A moment bootstrap for the site-dependent Hubbard model on the diamond chain with flux π at n = 1

Spin-½ electrons move on an infinite one-dimensional lattice with sites A, B and C in each cell. Each cell's bonds, with the far end's cell offset in brackets, are A–B, A–C, B–A(1), with t = 1; C–A(1), with t = −1. Coordination numbers are 4 for A, and 2 for B and C.

  H = −Σ_bonds t T_ij + Σ_sites (U/2) q_i²,

with T_ij = Σ_σ (c†_iσ c_jσ + h.c.) and q_i = n_i − 1. Here U = −4 on A; U = 2 on B and C. There is n = 1 electron per site, and e is the ground-state energy per site. Which families of operators raise the lower bound on e most?

Bounds on e are rounded outwards (lower ones down, upper ones up). Gaps and percentages come from the rounded bounds.

For any operators O_a, the matrix ⟨O_a† O_b⟩ is positive semidefinite. The expectation values (moments) of a ground state averaged over the symmetries of H, particle–hole included, obey this. So the least energy of all symmetric moments that do, and that have the given density, is a lower bound, which a sum of squares certifies. Symmetries may change signs of c, so within a type a hopping on a bond of opposite t counts with a minus sign. Sites are named by position, so B1 is site B of cell 1. The equations of motion
  [c↑(A1), H] = −[c↑(B0) + c↑(B1) + c↑(C1)] + c↑(C0) − 4(n↓(A1) − ½) c↑(A1),
  [c↑(B0), H] = −[c↑(A0) + c↑(A1)] + 2(n↓(B0) − ½) c↑(B0)
suggest which O to try.

Positive density matrices on single bonds, kept throughout, give e ≥ −2.66667. At that optimum the amplitudes g = ⟨c†_i↑ c_j↑⟩ around site A have Σg² = 4 × 0.500² ≈ 1.000, above Pauli's limit ⟨n↑⟩(1 − ⟨n↑⟩) = 0.500 × 0.500 ≈ 0.250. Operators are taken from windows: those of radius 0 to 6, counted in bonds, around the site A0 hold 1, 5, 7, 11, 13, 17 and 19 sites. Taking as O every c_i and c†_i in the largest window gives −1.71824. That optimum has Σg² = 4 × 0.250² ≈ 0.250. The site is empty, spin up, spin down or doubly occupied with probabilities 0.394, 0.106, 0.106 and 0.394, for which Cauchy–Schwarz allows 0.106(√0.394 + √0.394)² ≈ 0.167, so no state has these moments. Adding b_iσ = (2n_i,−σ − 1)c_iσ gives −1.56557.

Upper bounds come from trial states. Uncorrelated sites, filled at random so as to minimize just the on-site terms, have energy −2/3. A Hartree–Fock state (local spins up to 0.27, a net spin of 0.17 per site) gives e ≤ −1.42423. Matrix-product states of bond dimension 16 and 40 give e ≤ −1.47076 and −1.47078, the last with Sᶻ = 1/2 per cell. A gap is the distance from a lower bound to −1.47078, relative to the energy −2/3 + 1.47078 ≈ 0.80411 gained over the uncorrelated sites.

Each round now tries every remaining family and keeps the best. One-site operators fill the window of radius 4, and the others that of radius 3, which has 12 bonds. Here a pair i, j is a bond; a triple i, j, k is any three connected sites; l is two bonds from i; S is the spin. Adjoints and all spin components are included. The 4-site ρ is the density matrix of the sites A0 B0 C0 A1. A ground state also has ⟨[H, O]⟩ = 0, which is tried for number-conserving O of low degree whose equation needs no new moments. Each entry is the rise of the rounded lower bound, in percent of the distance 0.09479 from −1.56557 to the upper bound, and 0 stands for anything under 0.05.
family | new moments at first | round 1 | round 2 | round 3 | round 4 | round 5 | round 6
{n_i, n_i², S_i, c†_i c_j} | 114 | 0.8 | 0 | 0 | 0 | 0 | 0.1
{c_i c_i, c_i c_j} | 44 | 0 | 0 | 0 | 0 | 0 | 0
q_i c_j | 69 | 13.9 | 1.8 | 0 | 0.1 | 0.3 | 0.1
S_i c_j | 84 | 79.2 | kept | kept | kept | kept | kept
c†_i c_j c_j | 69 | 14.9 | 0.8 | 0 | 0.1 | 0.4 | 0.4
S_i S_j | 40 | 0 | 0 | 0 | 0 | 0 | 0
S_i b_j | 84 | 18.0 | 5.3 | kept | kept | kept | kept
q_i b_j | 69 | 8.9 | 0.6 | 0.2 | 0.1 | 0.2 | 0.1
q_i q_j c_k | 360 | 0 | 0 | 0 | 0 | 0.1 | 0.1
q_i c_l | 93 | 2.4 | 0.3 | 0 | 0 | 0 | 0
S_i c_l | 114 | 27.0 | 3.7 | 3.5 | kept | kept | kept
4-site ρ | 152 | 11.3 | 4.5 | 3.3 | 3.2 | kept | kept
⟨[H, O]⟩ = 0 | 0 | 0 | 0 | 0 | 0 | 0.5 | kept
Once 4-site ρ is in, the gain from ⟨[H, O]⟩ = 0 grows from 0% to 0.5%. Most of what S_i c_l offered in round 1 is also supplied by S_i c_j. Most of what c†_i c_j c_j offered in round 1 is also supplied by S_i c_j.

In the ladder each row adds to those above it. The last columns are some uncertified means at one optimum. Sums and limits use their unrounded values.
added | moments | largest matrix | seconds for this solve alone | lower bound | gap | q_i² on A | q_i² on B and C | T_ij | S_i·S_j | Σg² | its Cauchy–Schwarz limit
bonds only | 8 | 4 | <0.1 | −2.66667 | 149% | 0.500 | 0.500 | 2.000 | −0.375 | 1.000 | 0.250
c_i | 13 | 19 | <0.1 | −1.71824 | 31% | 0.789 | 0.211 | 1.000 | −0.125 | 0.250 | 0.167
b_i | 31 | 38 | <0.1 | −1.56557 | 12% | 0.650 | 0.201 | 0.950 | −0.136 | 0.226 | 0.228
S_i c_j | 115 | 62 | <0.1 | −1.49051 | 2.5% | 0.633 | 0.292 | 0.948 | −0.088 | 0.225 | 0.232
S_i b_j | 253 | 86 | 0.2 | −1.48544 | 1.8% | 0.621 | 0.301 | 0.954 | −0.087 | 0.228 | 0.235
S_i c_l | 540 | 122 | 0.8 | −1.48210 | 1.4% | 0.619 | 0.304 | 0.954 | −0.086 | 0.228 | 0.236
4-site ρ | 668 | 122 | 1 | −1.47910 | 1.0% | 0.619 | 0.305 | 0.952 | −0.084 | 0.227 | 0.236
⟨[H, O]⟩ = 0 | 668 | 122 | 1 | −1.47864 | 0.98% | 0.615 | 0.301 | 0.952 | −0.085 | 0.227 | 0.237
c†_i c_j c_j | 832 | 146 | 2 | −1.47826 | 0.93% | 0.611 | 0.303 | 0.955 | −0.085 | 0.228 | 0.238
A spin with four neighbours has Σ_j S_i·S_j ≥ −1.5. In the row 'b_i', site A holds a spin with probability 0.350, which allows −0.525, yet the sum is −0.542. The later rows respect this to 0.01 at that site.

From the bound −1.47826 after round 6, leaving out c_i costs 0.06445; b_i costs 0.01523; S_i c_j costs 0.01160; 4-site ρ costs 0.00339; S_i b_j costs 0.00240; S_i c_l costs 0.00174; ⟨[H, O]⟩ = 0 costs 0.00046; c†_i c_j c_j costs 0.00038.

The gap 0.00748 of the best bound splits among the terms of H by the difference of their uncertified means (each T as on the first bond of its type):
term | coefficient per site | mean in the bound | in the best trial state | part of the gap
q_i² on A | −2/3 | 0.6108 | 0.6034 | 0.0049
q_i² on B and C | 2/3 | 0.3030 | 0.3211 | 0.0121
T_ij | −4/3 | 0.9548 | 0.9619 | −0.0095

Result: −1.47826 ≤ e ≤ −1.47078, a gap of 0.93%. The best mean-field energy found, −1.42423, is too high by 0.04655 to 0.05403.